A particle on a graph of five sites and six bonds with two leads

A particle hops with amplitude −1 along the bonds 1–2, 1–3, 2–3, 2–4, 3–4, 4–5, and along semi-infinite chains: one at site 3 and one at site 5. The graph's sites have energies ε, and the chains' sites 0. Is the bottom of the spectrum, E₀, a bound state below the band edge −2?
  (a) ε = (0, 0, 0, 0, 0)
  (b) ε = (1, 1, 1, 0, 1)
  (c) ε = (0, 0, 0, 1, 1)
  (d) ε = (2, 1, 0, 2, 1)

Bounds are rounded outwards (lower ones down, upper ones up). Percentages come from the rounded numbers as printed.

(a) No hopping is positive, so for any positive ψ, H minus the ratios Hψ/ψ is a sum of squares. The least ratio is therefore a lower bound, even if ψ is not normalizable. Let ψ change by a factor x with each step out along a chain, where the ratio is then −x − 1/x. With x = 3/7 and ψ = (16, 21, 24, 19, 8), Hψ on the graph is
  −21 − 24 = −45, −16 − 24 − 19 = −59, −16 − 21 − 19 − 72/7 = −464/7, −21 − 24 − 8 = −53, −19 − 24/7 = −157/7
The least ratio is −45/16 there and −58/21 outside, so E₀ ≥ −45/16 = −2.8125.

For an upper bound, take x = 3/7 and ψ = (6, 8, 9, 7, 3). A chain at site i has the amplitudes ψᵢx, ψᵢx², …, which add ψᵢ²x²/(1 − x²) to the squared norm and −2ψᵢ²x/(1 − x²) to the energy. Over the chains Σψᵢ² = 90, so ⟨H⟩ = [−2(48 + 54 + 72 + 56 + 63 + 21) − 90·(21/20)]/[239 + 90·(9/40)] = −170/61 ≤ −2.7868. As that is below −2, the particle binds.

Hence −2.8125 ≤ E₀ ≤ −2.7868, a gap of 3.3% of the trial state's binding energy (2.7868 − 2 = 0.7868). Numerically (uncertified) E₀ ≈ −2.7874, so the lower bound has 98% of the slack.

(b) With x = 2/3 and ψ = (14, 20, 24, 25, 10), Hψ is
  14 − 20 − 24 = −30, 20 − 14 − 24 − 25 = −43, 24 − 14 − 20 − 25 − 16 = −51, −20 − 24 − 10 = −54, 10 − 25 − 20/3 = −65/3
The least ratio is −13/6 there and −13/6 outside, so E₀ ≥ −13/6 ≥ −2.1667.

For an upper bound, take x = 2/3 and ψ = (3, 4, 5, 5, 2). Over the chains Σψᵢ² = 29, so ⟨H⟩ = [−2(12 + 15 + 20 + 20 + 25 + 10) + 9 + 16 + 25 + 4 − 29·(12/5)]/[79 + 29·(4/5)] = −1098/511 ≤ −2.1487. As that is below −2, the particle binds.

Hence −2.1667 ≤ E₀ ≤ −2.1487, a gap of 12% of the trial state's binding energy (2.1487 − 2 = 0.1487). Numerically E₀ ≈ −2.1506, so the lower bound has 89% of the slack.

(c) With x = 5/11 and ψ = (19, 23, 26, 15, 5), Hψ is
  −23 − 26 = −49, −19 − 26 − 15 = −60, −19 − 23 − 15 − 130/11 = −757/11, 15 − 23 − 26 − 5 = −39, 5 − 15 − 25/11 = −135/11
The least ratio is −757/286 there and −146/55 outside, so E₀ ≥ −146/55 ≥ −2.6546.

For an upper bound, take x = 1/2 and ψ = (5, 6, 7, 4, 1). Over the chains Σψᵢ² = 50, so ⟨H⟩ = [−2(30 + 35 + 42 + 24 + 28 + 4) + 16 + 1 − 50·(4/3)]/[127 + 50·(1/3)] = −1127/431 ≤ −2.6148. As that is below −2, the particle binds.

Hence −2.6546 ≤ E₀ ≤ −2.6148, a gap of 6.5% of the trial state's binding energy (2.6148 − 2 = 0.6148). Numerically E₀ ≈ −2.6179, so the lower bound has 92% of the slack.

(d) With x = 7/10 and ψ = (10, 15, 25, 11, 5), Hψ is
  20 − 15 − 25 = −20, 15 − 10 − 25 − 11 = −31, −10 − 15 − 11 − 35/2 = −107/2, 22 − 15 − 25 − 5 = −23, 5 − 11 − 7/2 = −19/2
The least ratio is −107/50 there and −149/70 outside, so E₀ ≥ −2.14.

For an upper bound, take x = 5/7 and ψ = (2, 3, 5, 2, 1). Over the chains Σψᵢ² = 26, so ⟨H⟩ = [−2(6 + 10 + 15 + 6 + 10 + 2) + 8 + 9 + 8 + 1 − 26·(35/12)]/[43 + 26·(25/24)] = −1774/841 ≤ −2.1093. As that is below −2, the particle binds.

Hence −2.14 ≤ E₀ ≤ −2.1093, a gap of 28% of the trial state's binding energy (2.1093 − 2 = 0.1093). Numerically E₀ ≈ −2.1122, so the lower bound has 91% of the slack.